The Hartree–Fock weight in quartet BeGa, from energy moments

BeGa has a bond of 2.10 Å, with z pointing from Be to Ga. Ĥ is the Coulomb Hamiltonian of 5 electrons (30 more are frozen) in 8 orbitals: 8σ² 9σ¹ 4π² of Hartree–Fock (ROHF) in cc-pVTZ, and the 4 virtual combinations closest to the ANO-RCC-MB space. Its rounded integrals define a finite-basis problem, not the continuum one. Energies are in mEh, with totals counted from E(ROHF) = −1937.805 Eh. The spin-averaged Fock levels are 8σ −482 (71% on Ga), 9σ −164 (52% on Be), 4π −88 (53% on Be), 10σ 46 (67% on Be), 5π 152 (53% on Ga) and 11σ 409 (51% on Be). Percentages are uncertified weights of orbitals on atoms and, below, of vectors in excitations i → a of the ROHF determinant (only the largest are listed).

ψ is the lowest of 144 ⁴A₂ states (in C₂v), with energy E₀. Bound w = |⟨Φ|ψ⟩|², for the ROHF determinant Φ, from its Lanczos coefficients a_k (diagonal) and b_k, which encode its energy moments, and a sharp floor under the second level. Bounds are rounded outwards. Widths are taken from the printed bounds; other table entries, intermediate steps and diagnostics use unrounded values.

As exceptions, (V/D)², the share of the variance and the share of the slack come from the printed numbers.

The second ⁴A₂ level (69% 9σ → 10σ), rounded down, is β = 53. A verified Cholesky factorization of Ĥ − β plus a rank-one term proves that only ψ lies below it (this step needs the whole matrix, and is not timed below). So w is Φ's whole weight below 53. These are the heaviest excitations in ψ, each with the norm V and mean energy D of its part of ĤΦ, and the first-order weight (V/D)² (all uncertified):
excitation | coupling V | energy D | (V/D)² | weight in ψ
8σ 4π → 9σ 5π | 65 | 390 | 0.028 | 0.021
9σ 4π → 10σ 5π | 59 | 320 | 0.034 | 0.018
8σ 9σ → 4π 5π | 44 | 458 | 0.0092 | 0.010
4π² → 5π² | 46 | 290 | 0.025 | 0.0075
8σ → 9σ | 0 | – | 0 | 0.0067

Their V² make up 44% of the variance, b₁² = 163.46². With a₁ = 0, Cantelli's inequality gives w ≥ 53²/(53² + 163.46²) ≈ 0.095. Next, a₂ = 660.83, so the Ritz values are 330.415 ∓ √(330.415² + 163.46²) = −38.22 and 699.05. As E₀ is below the first, averaging (Ĥ − 699.05)² in Φ gives w ≤ (163.46² + 699.05²)/737.27² ≈ 0.949 (Gauss). For the other side, the pivots of the Lanczos matrix minus β start from d₁ = −53, with d₂ = 660.83 − 53 + 163.46²/53 = 1112.0. Closing the chain with a* = β + b₂²/d₂ = 53 + 323.29²/1112.0 = 147.0 makes β an eigenvalue, with the levels −87.9, 53 and 842.7 (Gauss–Radau) and the lowest eigenvector (1, −0.5379, 0.7403). No spectrum with these moments has less weight below β (Chebyshev–Markov–Stieltjes), so w ≥ 1/(1 + 0.5379² + 0.7403²) ≈ 0.544.

Repeating this for 10 steps (0.3 ms to find a_k and b_k), the lowest levels also enclose E₀ (Lehmann, Ritz). The last column uses the uncertified w = 0.90502:
k | a_k | b_k | d_k | a* | E₀ ≥ | E₀ ≤ | w ≥ | w ≤ | width/(1 − w)
1 | 0 | 163 | −53 | −451 | −504.2 | 0 | 0.095 | 1 | 9.5
2 | 661 | 323 | 1112 | 147 | −88.0 | −38.2 | 0.544 | 0.949 | 4.3
3 | 1092 | 506 | 945 | 324 | −54.3 | −43.6 | 0.796 | 0.929 | 1.4
4 | 1182 | 498 | 857 | 342 | −47.7 | −45.0 | 0.879 | 0.921 | 0.44
5 | 980 | 522 | 638 | 480 | −46.44 | −45.49 | 0.899 | 0.917 | 0.19
6 | 842 | 539 | 362 | 855 | −46.27 | −45.80 | 0.902 | 0.913 | 0.12
7 | 1252 | 488 | 397 | 652 | −46.20 | −46.02 | 0.9034 | 0.9083 | 0.052
8 | 1084 | 469 | 432 | 562 | −46.172 | −46.105 | 0.9041 | 0.9063 | 0.023
9 | 1045 | 461 | 483 | 492 | −46.159 | −46.132 | 0.90455 | 0.90544 | 0.0094
10 | 940 | 344 | 447 | 318 | −46.1505 | −46.1425 | 0.90481 | 0.90513 | 0.0034

At k = 3, 82% of the slack is in the lower bound, whose spectrum puts 0.15 at 53. The true second level has 0.00014, and the heaviest excited levels have 0.017 at 62 (42% 8σ → 9σ), 0.016 at 424 (30% 8σ 9σ → 4π 5π) and 0.010 at 459 (21% 8σ 4π → 10σ 5π), uncertified. Lowering β to 3 or −26 would leave w ≥ 0.563 or 0.157. Knowing E₀ = −46.15 would give Eckart's w ≥ 53/99.15 ≈ 0.534, and Gordon's w ≤ 1/(1 + (46.15/163.46)²) ≈ 0.927, and then [0.854, 0.916] at k = 2, [0.893, 0.912] at k = 3 and [0.9024, 0.9083] at k = 4.

Varying Be–Ga, with new orbitals each time:
Be–Ga | b₁ | a₂ | b₂ | β | w ≥ (Cantelli) | w at k = 2 | w later | heaviest excitation
1.80 Å | 163 | 749 | 356 | 59 | 0.115 | [0.572, 0.959] | [0.9182, 0.9225] at k = 7 | 1.6% 9σ 4π → 10σ 5π
2.10 Å | 163 | 661 | 323 | 53 | 0.095 | [0.544, 0.949] | [0.9034, 0.9083] at k = 7 | 2.1% 8σ 4π → 9σ 5π
2.50 Å | 149 | 559 | 268 | 29 | 0.036 | [0.443, 0.942] | [0.8661, 0.8684] at k = 9 | 2.9% 8σ 4π → 9σ 5π
2.80 Å | 140 | 516 | 237 | 10 | 0.005 | [0.317, 0.940] | [0.8538, 0.8578] at k = 10 | 3.4% 4π² → 5π²
3.40 Å | 130 | 468 | 226 | −24 | none | [0.012, 0.938] | [0.8141, 0.8177] at k = 12 | 11% 4π² → 5π²

So w falls at each step from 1.80 Å to 3.40 Å.